Spin conditions in density-matrix bounds: H₂SiSe with Si–Se at 3.5 Å, (4e, 4o)

The model geometry is planar C2v, with these bond lengths in Å: Si–Se 2.08; each Si–H 1.49. Angle: H1–Si–H2 110°. From there Si–Se is set to 3.5 Å, the pieces moving rigidly. H is the Coulomb Hamiltonian of 4 electrons in the 4 natural orbitals of a CASSCF/def2-SVP solution, averaged equally over ³A₁ and ¹A₁, with 23 inner orbitals (12 a₁, 1 a₂, 4 b₁, 6 b₂) kept full. This finite model is defined by its integrals in double precision, and its lower bounds say nothing about the continuum.

Orbitals (C2v labels; main atomic weights):
1 (a₁): σ(Si–Se); Se 4p 52%, Si 3p 31%
2 (b₁): π(Si–Se); Se 4p 56%, Si 3p 44%
3 (b₁): π*(Si–Se); Si 3p 55%, Se 4p 45%
4 (a₁): σ*(Si–Se); Se 4p 47%, Si 3p 29%

The determinant Φ with occupations |2110⟩ and unpaired spins up lies at −2689.3695 hartree. E is H's lowest triplet eigenvalue, in millihartree (mEh) from there, and −E will be called the correlation energy. How much does each way of imposing the spin tighten the lower bound, and can the bounds order the triplet and the singlet of this H?

Energy bounds are rounded outwards (lower ones down, upper ones up). The gaps and percentages that follow come from the printed numbers, and are rounded up where marked ≤.

⟨H⟩ is linear in the one- and two-electron density matrices (the moments), so its minimum under conditions that every state obeys is a lower bound, here certified in interval arithmetic. The minimizing moments are called the optimum. With annihilators a, occupations n = a†a and their total N, ⟨B†B⟩ ≥ 0 for any linear combination B of monomials aa (D), a†a† (Q) or a†a (G). For aaa (T1) or a†aa (T2), the three-electron terms cancel in ⟨B†B + BB†⟩ ≥ 0. T2′ is ⟨B†B + CC†⟩ ≥ 0, where C is of type a†aa and B adds single annihilators to it.

Full CI (7 ³A₁ functions) gives a state Ψ with the leading weights |2110⟩ 0.5728, |1201⟩ 0.1689, |0112⟩ 0.1414, |1021⟩ 0.1136, |1111⟩ 0.0032 and occupations 1.431, 1.055, 0.945, 0.569. With such a weight, Φ may lie well above the Hartree–Fock determinant, which would make relative gaps look smaller. Ψ proves E ≤ −78.116 and is numerically exact, so a lower bound's gap to that is its own slack. The lowest singlet (¹A₁, led by |2200⟩ 0.456, |2020⟩ 0.223) is at most −84.709 and the lowest quintet (⁵A₁, led by |1111⟩ 1.00) is at most −60.4.

With only ⟨X(N − 4)⟩ = 0, for X = 1 or a†a, every spin is admitted, so the singlet caps the bound at −84.709. ⟨X(S_z − 1)⟩ = 0 admits every S ≥ 1. ⟨S²⟩ = 2 on spin-averaged moments admits mixtures, such as 2/3 singlet and 1/3 quintet (2/3×0 + 1/3×6 = 2). Those trial states give 2/3×(−84.709) + 1/3×(−60.4) ≈ −76.6, which is above E, so this mixture does no harm. One can also fix ⟨S²⟩ together with any S_z of the triplet. In the top component, S_z = 1, which is Ψ's and has 3 ↑ and 1 ↓ electrons, ⟨S₋S₊⟩ = 2 − 1×2 = 0, so ⟨XS₊⟩ = 0 as well.

Lower bounds on E, with gaps over the correlation energy:
imposed | moments | DQG | DQG+T1 | DQG+T1+T2′ | seconds | ⟨S²⟩ at DQG
no spin | 50 | −89.29 (14%) | −85.55 (9.5%) | −85.11 (9.0%) | 0.02/0.03/0.06 | 0.32
S², averaged | 50 | −85.53 (9.5%) | −78.681 (0.72%) | −78.578 (0.59%) | 0.02/0.03/0.05 | 2.00
S_z = 1 alone | 110 | −78.117 (≤ 0.0013%) | −78.117 (≤ 0.0013%) | −78.117 (≤ 0.0013%) | 0.04/0.05/0.1 | 2.00
S², S_z = 0 | 110 | −85.46 (9.4%) | −78.669 (0.71%) | −78.553 (0.56%) | 0.03/0.05/0.1 | 2.00
S², S_z = 1, S₊ | 110 | −78.117 (≤ 0.0013%) | −78.117 (≤ 0.0013%) | −78.117 (≤ 0.0013%) | 0.03/0.04/0.1 | 2.00

The top component closes 99.99% of the averaged DQG gap. In a true triplet, the projection theorem gives that component's n↑, n↓ = n/2 ± 1/2 ⟨s·S⟩ for an orbital with occupation n and spin s. At the DQG optima (uncertified):
orbital | n↑, n↓ in Ψ | top component | averaged n | averaged ⟨s·S⟩ | implied n↑, n↓
1 | 0.858, 0.573 | 0.858, 0.573 | 1.528 | 0.075 | 0.802, 0.727
2 | 0.886, 0.169 | 0.886, 0.169 | 1.086 | 0.921 | 1.004, 0.083
3 | 0.829, 0.116 | 0.829, 0.116 | 0.883 | 0.892 | 0.888, −0.005
4 | 0.426, 0.142 | 0.426, 0.142 | 0.503 | 0.112 | 0.308, 0.196
No triplet has n₂↑ = 1.004 or n₃↓ = −0.005.

With averaged moments, the DQG optimum violates T1, for example on orbitals 1 [σ(Si–Se)], 2 [π(Si–Se)] and 4 [σ*(Si–Se)]. Take B₁ = a₄↓a₂↑a₁↑ and B₂ = a₄↑a₂↓a₁↑ (braces are anticommutators).
rounded mean of | averaged Ψ | DQG
{B₁†, B₁} = n₁↑n₂↑n₄↓ + (1−n₁↑)(1−n₂↑)(1−n₄↓) = 1 − n₁↑ − n₂↑ − n₄↓ + n₁↑n₂↑ + n₁↑n₄↓ + n₂↑n₄↓ | 0.048 | −0.005
{B₂†, B₂} = n₁↑n₂↓n₄↑ + (1−n₁↑)(1−n₂↓)(1−n₄↑) | 0.095 | −0.017
{B₁†, B₂} = [n₁↑ + (1−n₁↑)]a†₂↑a†₄↓a₄↑a₂↓ = a†₂↑a†₄↓a₄↑a₂↓ | 0.000 | 0.045
The last column's −0.017 for B₂ is already impossible, and the cross term makes it worse. For B = B₁ − B₂, ⟨B†B + BB†⟩ = −0.005 − 0.017 − 2×0.045 = −0.112, against 0.143 in the averaged Ψ.

With averaged moments, the DQG optimum violates T2, for example on orbitals 1 [σ(Si–Se)], 3 [π*(Si–Se)] and 4 [σ*(Si–Se)]. Take B₁ = a†₃↓a₄↑a₁↓ and B₂ = a†₃↑a₄↑a₁↑.
rounded mean of | averaged Ψ | DQG
{B₁†, B₁} = n₁↓(1−n₃↓)n₄↑ + (1−n₁↓)n₃↓(1−n₄↑) = n₃↓ − n₁↓n₃↓ + n₁↓n₄↑ − n₃↓n₄↑ | 0.047 | 0.001
{B₂†, B₂} = n₁↑(1−n₃↑)n₄↑ + (1−n₁↑)n₃↑(1−n₄↑) | 0.096 | −0.009
{B₁†, B₂} = −[n₄↑ + (1−n₄↑)]a†₁↓a†₃↑a₃↓a₁↑ = −a†₁↓a†₃↑a₃↓a₁↑ | 0.001 | −0.039
The last column's −0.009 for B₂ is already impossible, and the cross term makes it worse. For B = B₁ + B₂, ⟨B†B + BB†⟩ = 0.001 − 0.009 − 2×0.039 = −0.086, against 0.145 in the averaged Ψ.

The singlet is bounded with averaged moments and ⟨S²⟩ = 0. With the top component's bounds and the two trial energies, that encloses its height above the triplet.
conditions | singlet ≥ | at least | at most
DQG | −87.56 | −87.56 − (−78.116) = −9.444 | −84.709 − (−78.117) = −6.592
DQG+T1 | −85.534 | −85.534 − (−78.116) = −7.418 | −84.709 − (−78.117) = −6.592
DQG+T1+T2′ | −85.096 | −85.096 − (−78.116) = −6.980 | −84.709 − (−78.117) = −6.592
DQG proves that the singlet is the lower of the two in these orbitals, and the last rung pins the splitting to a width of 0.388, or 5.9% of the trial energies' difference.